A moment hierarchy for spins 1/2 on a polyhedron of 6 quadrilaterals, 6 pentagons and 8 hexagons

All 33 sites have spin s = 1/2. H = Σ J Sᵢ·Sⱼ over 51 bonds:
J = 1 on the path 1–2–…–33, 1–5, 1–16, 2–13, 3–10, 4–7, 5–17, 6–19, 8–21, 9–22, 11–23, 12–31, 14–30, 15–29, 18–28, 20–26, 22–25, 24–32, 27–33, 30–33
It has 8.6×10⁹ states and 12 site symmetries. Enclose its ground-state energy E₀.

Bounds are rounded outwards (lower ones down, upper ones up). Gaps and percentages come from the printed bounds.

Luttinger–Tisza. As a matrix, J + diag(μ) ⪰ 0 for μ = 2.62 on {1,4,6,9,14,17,21,23,25,29,31,33}, 2.63 on {2,3,10,11,12,13,18,19,20,26,27,28}, 3.16 on {5,22,30} and 2.97 on {7,8,15,16,24,32}. Then H + ½Σ μSᵢ² is a sum of squares, and E₀ ≥ −½Σ μ s(s+1) = −½(12×2.62×0.75 + 12×2.63×0.75 + 3×3.16×0.75 + 6×2.97×0.75) ≥ −33.863. With s² instead, unentangled states have ⟨H⟩ ≥ −11.288.

Or split H into solvable pieces and their symmetry images, and add up the minima. S(A) sums the spins on the sites A:
  0.5 S₅·S(1,4,6,17) ≥ −0.5×(1/2)×(2 + 1) = −0.75; likewise S₂₂·S(9,21,23,25) and S₃₀·S(14,29,31,33)
  0.5 S₁·S(2,5,16) ≥ −0.5×(1/2)×(3/2 + 1) = −0.625 [12 images]
  0.5 S₂·S(1,3,13) ≥ −0.5×(1/2)×(3/2 + 1) = −0.625 [12 images]
  0.5 S₇·S(4,6,8) ≥ −0.5×(1/2)×(3/2 + 1) = −0.625 [6 images]
Pairs in several pieces get their full J: 2×0.5 = 1 on 1–2, 1–5, 1–16, 2–3, 2–13, 7–8 (and pairs equivalent by symmetry). So E₀ ≥ −3×0.75 − 12×0.625 − 12×0.625 − 6×0.625 = −21. Luttinger–Tisza's optimum would make 0.5 S₇·S(4,6,8) ≈ −1.11, below its minimum.

Singlets on 1–2, 3–10, 4–7, 5–17, 6–19, 8–21, 9–22, 11–23, 12–13, 14–30, 15–29, 18–28, 20–26, 24–25, 27–33, 31–32 give E₀ ≤ −16×0.75 = −12.

Matrix-product states of spin 1/2 keeping 10, 30, 100 and 300 multiplets (36 s) certify E₀ ≤ −16.737, −17.278, −17.446 and −17.465. From below, minimize ⟨H⟩ over moments that obey ⟨O†O⟩ ≥ 0 for O in a growing span of operators, and two commutator conditions that any ground state meets. Quadratics are Sᵢ·Sⱼ, Sᵢ×Sⱼ and the symmetric traceless tensors SᵢᵃSⱼᵇ. Gaps are relative to the best trial energy, −17.465:
  the identity and the 33 spins, which is Luttinger–Tisza with the best μ (56 moments, <0.1 s): E₀ ≥ −33.797, gap 94%
  + quadratics on the 51 bonds (391 moments, 0.3 s): E₀ ≥ −19.302, gap 11%
  + ⟨[H, Sᵢ·Sⱼ×Sₖ]⟩ = 0 on connected sites, where it needs no new moments (391 moments, 0.2 s): no equation qualifies yet, so no gain
  + ⟨[O†, [H, O]]⟩ ≥ 0 on bonds (402 moments, 0.4 s): E₀ ≥ −18.880, gap 8.1%
So −0.5722 ≤ E₀/33 ≤ −0.5292. Entanglement gains at least −11.288 + 17.465 = 6.177, and the enclosure's width, 1.415, is 23% of that.

The quadratics gain 14.495 in reaching −19.302. That bound barely changes without Sᵢ·Sⱼ, falls to −21.763 (17% of the gain lost) without Sᵢ×Sⱼ and barely changes without the tensors.

Uncertified mean ⟨Sᵢ·Sⱼ⟩ in the last relaxation (trial state in brackets), for 99 of the 528 pairs:
  distance 1: −0.366 (−0.296) on 12 pairs like 1–2, −0.329 (−0.313) on 12 pairs like 1–5, −0.419 (−0.408) on 12 pairs like 1–16, −0.354 (−0.240) on 6 pairs like 2–3, −0.392 (−0.484) on 6 pairs like 2–13, −0.343 (−0.304) on 3 pairs like 7–8
  distance 2: 0.090 (0.029) on 12 pairs like 1–3
  distance 3: −0.065 (−0.077) on 12 pairs like 1–7
  distance 4: 0.024 (0.032) on 12 pairs like 1–8
  distance 5: 0.005 (−0.035) on 12 pairs like 1–21
The pieces' gap of 20% arises as the trial state's unrounded correlations give 0.5 S₅·S(1,4,6,17) ≈ −0.63 against −0.75, 0.5 S₁·S(2,5,16) ≈ −0.51 against −0.625, 0.5 S₂·S(1,3,13) ≈ −0.51 against −0.625 and 0.5 S₇·S(4,6,8) ≈ −0.56 against −0.625.

With ⟨H⟩ at most the trial energy, quadratics and commutators certify that in any ground state ⟨Sᵢ·Sⱼ⟩, averaged over the 6 pairs like 2–3, is in [−0.67, 0.1], which leaves its sign open. Likewise S(S+1) ≤ 43.4, so the total spin is at most 11/2.